Bottom of the lowest band, from local energies, in a base-centred monoclinic lattice with space group C2/c

A particle in the infinite continuum has H = −∇² + V, where

V = 0.8 C₁ − 0.6 C₂
C₁ = cos x cos y
C₂ = sin(x − z) sin y

The coordinates are the phases bᵢ·r of the conventional cell's reciprocal basis, so ∇² = ∂x² + 0.5∂x∂z + 1.25∂y² + 1.5∂z², with energies in units of ħ²b₁²/2m. Reciprocal vectors G = (h, j, l) have integer entries with h + j even, and |G|² = h² + 0.5hl + 1.25j² + 1.5l². Bound the least energy E₀, which is measured from V's mean.

Bounds are rounded outwards (lower ones down, upper ones up). Percentages come from the printed numbers.

Term by term V ≥ −(0.8×1 + 0.6×1) = −1.4, and subdividing the cell proves V ≥ v = −1.01. To improve on E₀ ≥ −1.01, write H = (∇ + ∇S)†·(∇ + ∇S) + ε, with S real and periodic. Here ε = V + ∇²S − |∇S|² is the local energy of exp(−S). The first term is nonnegative and annihilates exp(−S), so min ε ≤ E₀ ≤ max ε (Barta).

Build S from C₁ and C₂. Each symmetrized wave C below has −∇²C = tC, so its coefficient in ∇Cᵢ·∇Cⱼ is that in CᵢCⱼ times (tᵢ + tⱼ − t)/2.

wave | t | size at most
C₁ | 2.25 | 1
C₂ | 3.25 | 1
C₃ = cos 2x | 4 | 1
C₄ = cos 2y | 5 | 1
C₅ = sin 2y sin z | 6.5 | 1
C₆ = cos(2x − 2z) | 8 | 1
C₇ = cos 2x cos 2y | 9 | 1
C₈ = sin(2x − z) sin 2y | 9.5 | 1
C₉ = cos(2x − 2z) cos 2y | 13 | 1

C₁² = 1/4 + (1/4) C₃ + (1/4) C₄ + (1/4) C₇, so |∇C₁|² = 9/16 + (1/16) C₃ − (1/16) C₄ − (9/16) C₇
C₁C₂ = −(1/4) C₅ + (1/4) C₈, so ∇C₁·∇C₂ = (1/8) C₅ − (1/2) C₈
C₂² = 1/4 − (1/4) C₄ − (1/4) C₆ + (1/4) C₉, so |∇C₂|² = 13/16 − (3/16) C₄ + (3/16) C₆ − (13/16) C₉

For S = s₁C₁ + s₂C₂, ε has mean −0.5625 s₁² − 0.8125 s₂², and its terms include C₁ times 0.8 − 2.25 s₁ and C₂ times −0.6 − 3.25 s₂.

The coefficients 16/45 and −12/65 would make ∇²S cancel V. Tuned for a term-by-term estimate, S = 0.35 C₁ − 0.18 C₂ gives
ε = −0.09523125 + 0.0125 C₁ − 0.015 C₂ − 0.00765625 C₃ + 0.01373125 C₄ + 0.01575 C₅ − 0.006075 C₆ + 0.06890625 C₇ − 0.063 C₈ + 0.026325 C₉.
The waves add up to at most 0.22895 in size, so E₀ ≥ −0.3242.

Tuned for the true minimum, S = 0.31 C₁ − 0.17 C₂ gives
ε = −0.0775375 + 0.1025 C₁ − 0.0475 C₂ − 0.00600625 C₃ + 0.011425 C₄ + 0.013175 C₅ − 0.00541875 C₆ + 0.05405625 C₇ − 0.0527 C₈ + 0.02348125 C₉.
At (0, π/2, 0), ε ≈ −0.1779, and subdivision proves −0.1942 ≤ ε ≤ 0.113 everywhere.

Since min ε is concave in S, it can be maximized numerically, and then proved by subdivision. The listed waves join S in order of their terms' sizes in the last ε above. The shortfall is measured from the upper end of −0.096517 ≤ E₀ ≤ −0.096516, which Ritz's method and a Schur complement give in 591 fully symmetric functions (the ground state is positive, so it has that symmetry).

waves in S | rounded coefficients of C₁, C₂ | E₀ ≥ | relative shortfall | time
C₁ and C₂ | 0.30, −0.17 | −0.1936 | 101% | 78 ms
+ C₇, C₈ | 0.34, −0.17 | −0.1441 | 49% | 81 ms
+ C₄, C₅, C₉ | 0.34, −0.18 | −0.1207 | 25% | 0.3 s
+ C₃, C₆ | 0.35, −0.18 | −0.1073 | 11% | 1.2 s
+ 9 more from the previous row's ε | 0.35, −0.18 | −0.0990 | 2.6% | 0.8 s
+ 18 more from the previous row's ε | 0.35, −0.18 | −0.09684 | 0.34% | 1.1 s

Add one wave to C₁ and C₂ and optimize again, for six of the seven others. C₃ with a rounded coefficient of −0.0052 gives E₀ ≥ −0.1750 (removing 19% of the shortfall), C₄ with 0.0040 gives −0.1753 (19%), C₇ with 0.0046 gives −0.1665 (28%) and C₉ with 0.00095 gives −0.1831 (11%). C₅ and C₈ each remove little or nothing.

Second-order perturbation theory gives −0.8²×(1/4)/2.25 − 0.6²×(1/4)/3.25 ≈ −0.09880, which is provably too low, by about 2.4% of |E₀|.